H₄³⁺ as a puckered square: a lower bound from the local energy, built term by term

An electron moves around these fixed nuclei, with positions (x, y, z) in bohr:
  1: charge 1 at (1.17, 0, 0.38)
  2: charge 1 at (0, 1.17, −0.38)
  3: charge 1 at (0, −1.17, −0.38)
  4: charge 1 at (−1.17, 0, 0.38)
E is the ground-state energy. In atomic units, without the constant repulsion between the nuclei, H = −∇²/2 + V, where V is the sum over the nuclei of −(charge)/(distance from the nucleus). Write Δ for ∇².
A variational calculation with many Gaussians gives E ≈ −2.3503 (computed). The task is to prove a lower bound without a basis set.

Terms that are alike share a coefficient, and are written as sums:
  Σ is over all the nuclei
  Σ_K is over the pairs (1, 2), (1, 3), (2, 4) and (3, 4), 1.8 apart
  Σ_L is over the pairs (1, 4) and (2, 3), 2.3 apart
  Σ_T is over the triples (1, 2, 3), (2, 1, 4), (3, 1, 4) and (4, 2, 3)
Inside a sum, a, b and d are the electron's distances from the first, second and third nucleus. So |∇a| = 1 and Δa = 2/a, and c = ∇a·∇b is the cosine of the angle between the directions to the two nuclei. Also r² = x² + y² + z².

The local energy of φ = exp(−S) is
  W = Hφ/φ = V + ΔS/2 − |∇S|²/2.
For any state ψ, integration by parts gives ⟨ψ|H − W|ψ⟩ = ∫|∇ψ − ψ∇φ/φ|²/2 ≥ 0, so E ≥ inf W (Barta's inequality). Here S must be finite inside the region. It may have cusps, but no kink across a surface, which would add a delta function to W. W is concave in the coefficients of S, so optimizing them is a convex problem with one constraint for each configuration, and only a few constraints are active. Adding a multiple of f to S changes W at the rate Δf/2 − ∇S·∇f. It can raise the best bound by at most its coefficient times the sum of these rates, weighted by the active constraints' Lagrange multipliers. Limits are for ε → 0⁺. Where W diverges, the constraint is that its leading coefficient is not negative, and the rates are those of that coefficient. The rates use the printed coefficients. Multipliers and optimized values are only computed. The multipliers add up to 1, apart from those where W diverges, and negligible ones are left out. “Proved” means that W ≥ the bound was verified for all configurations by interval arithmetic on boxes, with 1/r as a coordinate far away, and with each pole bounded through its coefficient. Proved bounds are rounded down, and the gaps and their percentages come from the bounds and E as printed.

Start with S = α Σ(a), a product of orbitals on all the nuclei. W's poles at the nuclei must not be negative, so α ≥ 1. But far away all the ∇a are parallel, so |∇S|² tends to at least 16, and the best bound is only −8. S needs each cusp only near its own nucleus.

Each new term comes from a scan of simple ones, with additive constants sized from the variational calculation. Every candidate in turn is added, with all the coefficients roughly optimized, and one is picked by how close its bound comes to the computed E, with a penalty for a long formula. The other candidates shown are sampled afterwards, favouring those that gain, but leaving out any that beat it or nearly tie. Pairs of the candidates shown are tried too, though some may be skipped. A pair is kept only if it looks clearly better than those tried that include the term picked and have no tiny coefficient. The search also tries dropping a term that it added earlier, or changing any additive constant in it. These tries are reported only when they are adopted.

Round 1. About 90 candidates are tried for a term βf, including these:
  f = Σ_L((a − b)²/(a + b)²), Δf = Σ_L(4(a − b)/(a(a + b)²) − 4(a − b)/(b(a + b)²) + 4(1 − c)/(a + b)² − 4(a − b)²/(a(a + b)³) − 4(a − b)²/(b(a + b)³) + 12(1 + c)(a − b)²/(a + b)⁴).
  f = Σ(a²/(3 + a)), Δf = Σ(6/(3 + a) − 6a/(3 + a)² + 2a²/(3 + a)³).
  f = Σ(ln(1 + a)), Δf = Σ(2/(a(1 + a)) − 1/(1 + a)²).
  f = ln(Σ(exp(−0.8a))), for which, with m for the sum, ∇m = Σ((−0.8 exp(−0.8a))∇a), Δm = Σ((0.64 − 1.6/a) exp(−0.8a)) and Δf = Δm/m − |∇m|²/m².
  f = Σ_T(1/(a + b + d)).
  f = z²/(1 + r²)², Δf = 2/(1 + r²)² − 28z²/(1 + r²)³ + 24r²z²/(1 + r²)⁴.
With all the coefficients optimized again:
  f | best β | bound
  Σ_L((a − b)²/(a + b)²) | −0.73 | −3.11
  Σ(a²/(3 + a)) | −1.9 | −2.82
  Σ(ln(1 + a)) | 2.2 | −2.86
  ln(Σ(exp(−0.8a))) | −2.1 | −2.41
  Σ_T(1/(a + b + d)) | −0.67 | −6.12
  z²/(1 + r²)² | no gain (meaning under about 1% of what is left to gain)
Keep ln(Σ(exp(−0.8a))), so that S = α Σ(a) + β ln(Σ(exp(−0.8a))).
With β = −2.1 and α = 0.045, E ≥ −2.413 is proved, which leaves a gap of 0.063 to the computed E.
At the optimum, the active constraints are:
  (1) (0, 1.66, −0.58), 0.53 from nucleus 2: multiplier 0.49
  (2) (0, 0, 0), 1.2 from nuclei 1, 2, 3 and 4: multiplier 0.48
  (3) (0.5, 0, −0.8), 1.3 from nuclei 2 and 3: multiplier 0.03

Round 2. About 90 candidates are tried for a term γf, including these:
  f = Σ_L((a − b)⁴), Δf = Σ_L(8(a − b)³/a − 8(a − b)³/b + 24(1 − c)(a − b)²).
  f = √(3 + r²), Δf = 3/√(3 + r²) − r²/((3 + r²)√(3 + r²)).
  f = Σ_K(1/(a + b)), Δf = Σ_K(−2/(a(a + b)²) − 2/(b(a + b)²) + 4(1 + c)/(a + b)³).
  f = Σ_L(ln(3 + (a − b)²)), Δf = Σ_L(4(a − b)/(a(3 + (a − b)²)) − 4(a − b)/(b(3 + (a − b)²)) + 4(1 − c)/(3 + (a − b)²) + 8(a − b)²(c − 1)/(3 + (a − b)²)²).
  f = √(0.3 + r²), Δf = 3/√(0.3 + r²) − r²/((0.3 + r²)√(0.3 + r²)).
With all the coefficients optimized again:
  f | rates at (1), (2), (3) | weighted sum | best γ | bound
  Σ_L((a − b)⁴) | −68, 0, 4.5 | −33 | −0.00050 | −2.404
  √(3 + r²) | −0.74, 0.87, 0.22 | 0.062 | 0.93 | −2.366
  Σ_K(1/(a + b)) | 0.82, −0.59, 0.28 | 0.13 | 0.13 | −2.398
  Σ_L(ln(3 + (a − b)²)) | −0.44, 2.4, 1.2 | 0.97 | 0.040 | −2.392
  √(0.3 + r²) | −1.1, 2.7, 0.16 | 0.76 | 0.032 | −2.408
Keep √(3 + r²), so that S = α Σ(a) + β ln(Σ(exp(−0.8a))) + γ√(3 + r²).
With γ = 0.93, β = −2.49 and α = −0.2235, E ≥ −2.3662 is proved, which leaves a gap of 0.016.
At the optimum, the active constraints are:
  (1) (0, 0.92, 0.13), 0.57 from nucleus 2: multiplier 0.52
  (2) (0, 1.64, 0.19), 0.74 from nucleus 2: multiplier 0.26
  (3) (1.7, 0, −0.2), 0.79 from nucleus 1: multiplier 0.22

Round 3. About 80 candidates are tried for a term δf, including these:
  f = Σ(1/(0.3 + a²)), Δf = Σ(8a²/(0.3 + a²)³ − 6/(0.3 + a²)²).
  f = Σ_K((a − b)²), Δf = Σ_K(12 − 4a/b − 4b/a − 4c).
  f = Σ_K(ln(a² + b²)), Δf = Σ_K(12/(a² + b²) − 4a²/(a² + b²)² − 4b²/(a² + b²)² − 8abc/(a² + b²)²).
  f = Σ_L((a − b)²), Δf = Σ_L(12 − 4a/b − 4b/a − 4c).
  f = Σ_T(ln(a² + b² + d²)).
  f = ln(0.3 + r²), Δf = 6/(0.3 + r²) − 4r²/(0.3 + r²)².
One more from the sample is left out, because its weighted sum of rates is unreliable.
With all the coefficients optimized again:
  f | rates at (1), (2), (3) | weighted sum | best δ | bound
  Σ(1/(0.3 + a²)) | −0.90, 2.9, 3.0 | 0.95 | 0.0016 | −2.3651
  Σ_K((a − b)²) | 2.6, −1.5, −1.4 | 0.65 | 0.0099 | −2.3609
  Σ_K(ln(a² + b²)) | 2.89, −2.91, −3.15 | 0.053 | no gain
  Σ_L((a − b)²) | 0.17, −2.9, −2.7 | −1.3 | −0.0054 | −2.3619
  Σ_T(ln(a² + b² + d²)) | 2.50, −2.87, −3.07 | −0.12 | no gain
  ln(0.3 + r²) | 0.52, −1.2, −1.2 | −0.31 | −0.0021 | −2.3656
Keep Σ_K((a − b)²), so that S = α Σ(a) + β ln(Σ(exp(−0.8a))) + γ√(3 + r²) + δ Σ_K((a − b)²).
With δ = 0.01, γ = 0.9, β = −2.704 and α = −0.2623, E ≥ −2.3612 is proved, which leaves a gap of 0.011.
At the optimum, the active constraints are:
  (1) (1.23, 0, −0.64), 1.0 from nucleus 1: multiplier 0.7
  (2) (0.56, 0.56, 0), 0.91 from nuclei 1 and 2: multiplier 0.22
  (3) (1, 0, −0.4), 0.80 from nucleus 1: multiplier 0.08
  (4) (1.17 + ε, 0, 0.38), on nucleus 1: εW → α − 0.494β − 7.28δ − 1 (to three digits), multiplier 0.31

Round 4. About 80 candidates are tried for a term ηf, including these:
  f = Σ_K(1/(1 + ab)), Δf = Σ_K(−2a/(b(1 + ab)²) − 2b/(a(1 + ab)²) − 2c/(1 + ab)² + 2a²/(1 + ab)³ + 2b²/(1 + ab)³ + 4abc/(1 + ab)³).
  f = Σ_K(ln(a + b)), Δf = Σ_K(2/(a(a + b)) + 2/(b(a + b)) − 2(1 + c)/(a + b)²).
  f = ln(Σ(1/(0.5 + a))), for which, with m for the sum, ∇m = Σ((−1/(0.5 + a)²)∇a), Δm = Σ(2/(0.5 + a)³ − 2/(a(0.5 + a)²)) and Δf = Δm/m − |∇m|²/m².
  f = Σ_L(ab/(a + b)), Δf = Σ_L(2a/(b(a + b)) + 2b/(a(a + b)) + 2c/(a + b) − 2a(2 + c)/(a + b)² − 2b(2 + c)/(a + b)² + 4ab(1 + c)/(a + b)³).
  f = Σ_L(ln(3 + ab)), Δf = Σ_L(2a/(b(3 + ab)) + 2b/(a(3 + ab)) + 2c/(3 + ab) − a²/(3 + ab)² − b²/(3 + ab)² − 2abc/(3 + ab)²).
  f = 1/Σ(a), for which, with m for the sum, ∇m = Σ((1)∇a), Δm = Σ(2/a) and Δf = 2|∇m|²/m³ − Δm/m².
With all the coefficients optimized again:
  f | rates at (1), (2), (3), (4) | weighted sum | best η | bound
  Σ_K(1/(1 + ab)) | 0.74, −0.37, 0.30, −3.6 | −0.66 | −0.0024 | −2.3601
  Σ_K(ln(a + b)) | −1.14, 1.70, 0.0571, 1.10 | −0.078 | −0.020 | −2.3598
  ln(Σ(1/(0.5 + a))) | 0.30, −0.14, 0.098, −1.2 | −0.18 | −0.0083 | −2.3601
  Σ_L(ab/(a + b)) | −0.43, 0.51, 0.050, 1.0 | 0.13 | 0.072 | −2.3567
  Σ_L(ln(3 + ab)) | −0.43, 0.63, 0.14, 0.78 | 0.091 | 0.065 | −2.3574
  1/Σ(a) | 0.050, −0.062, 0.0092, −0.028 | 0.013 | 0.15 | −2.3596
Keep Σ_L(ab/(a + b)), so that S = α Σ(a) + β ln(Σ(exp(−0.8a))) + γ√(3 + r²) + δ Σ_K((a − b)²) + η Σ_L(ab/(a + b)).
With η = 0.07, δ = 0.02, γ = 0.97, β = −2.854 and α = −0.3273, E ≥ −2.357 is proved, which leaves a gap of 0.0067.
At the optimum, the active constraints are:
  (1) (0.4, 0.5, 0.2), 0.94 from nucleus 1: multiplier 0.45
  (2) (0, 1.2, 1.2), 1.6 from nucleus 2: multiplier 0.42
  (3) (1.3, 0, 0.6), 0.26 from nucleus 1: multiplier 0.13

Round 5. About 70 candidates are tried for a term ζf, including these:
  f = Σ_K(1/(a² + b²)), Δf = Σ_K(−12/(a² + b²)² + 8a²/(a² + b²)³ + 8b²/(a² + b²)³ + 16abc/(a² + b²)³).
  f = x²y²/(3 + r²)², Δf = 2x²/(3 + r²)² + 2y²/(3 + r²)² − 44x²y²/(3 + r²)³ + 24r²x²y²/(3 + r²)⁴.
  f = 1/(3 + r²), Δf = 8r²/(3 + r²)³ − 6/(3 + r²)².
  f = 1/Σ(a).
  f = Σ_K((a − b)⁴), Δf = Σ_K(8(a − b)³/a − 8(a − b)³/b + 24(1 − c)(a − b)²).
One more from the sample is left out, because its weighted sum of rates is unreliable.
With all the coefficients optimized again:
  f | rates at (1), (2), (3) | weighted sum | best ζ | bound
  Σ_K(1/(a² + b²)) | −1.6, 0.62, 0.79 | −0.36 | −0.0034 | −2.3558
  x²y²/(3 + r²)² | 0.0083, 0.042, 0.066 | 0.030 | 0.032 | −2.3558
  1/(3 + r²) | −0.159, 0.114, 0.113 | −0.0090 | −0.090 | −2.3563
  1/Σ(a) | −0.076, 0.060, 0.038 | −0.0041 | −0.16 | −2.3563
  Σ_K((a − b)⁴) | 8.6, 2.5, −110 | −9.4 | −0.00018 | −2.3550
Keep Σ_K((a − b)⁴), so that S = α Σ(a) + β ln(Σ(exp(−0.8a))) + γ√(3 + r²) + δ Σ_K((a − b)²) + η Σ_L(ab/(a + b)) + ζ Σ_K((a − b)⁴).
With ζ = −0.00018, η = 0.07, δ = 0.02, γ = 0.97, β = −2.832 and α = −0.3231, E ≥ −2.3553 is proved, which leaves a gap of 0.0050.

So far, S = −0.3231 Σ(a) − 2.832 ln(Σ(exp(−0.8a))) + 0.97√(3 + r²) + 0.02 Σ_K((a − b)²) + 0.07 Σ_L(ab/(a + b)) − 0.00018 Σ_K((a − b)⁴)
gives E ≥ −2.3553. The gap is 0.21% of the binding energy, −E.

The search went further. Those steps are left out, as each gained little or was not proved, but they did lead to a better bound. The best one proved is E ≥ −2.3548, which leaves a gap of 0.0045, and comes from
  S = −0.28874 Σ(a) − 2.827 ln(Σ(exp(−0.8a))) + 0.88√(3 + r²) + 0.02 Σ_K((a − b)²) + 0.03 Σ_L(ab/(a + b)) − 0.00024 Σ_K((a − b)⁴) − 0.009 Σ_L(ln(a² + b²)).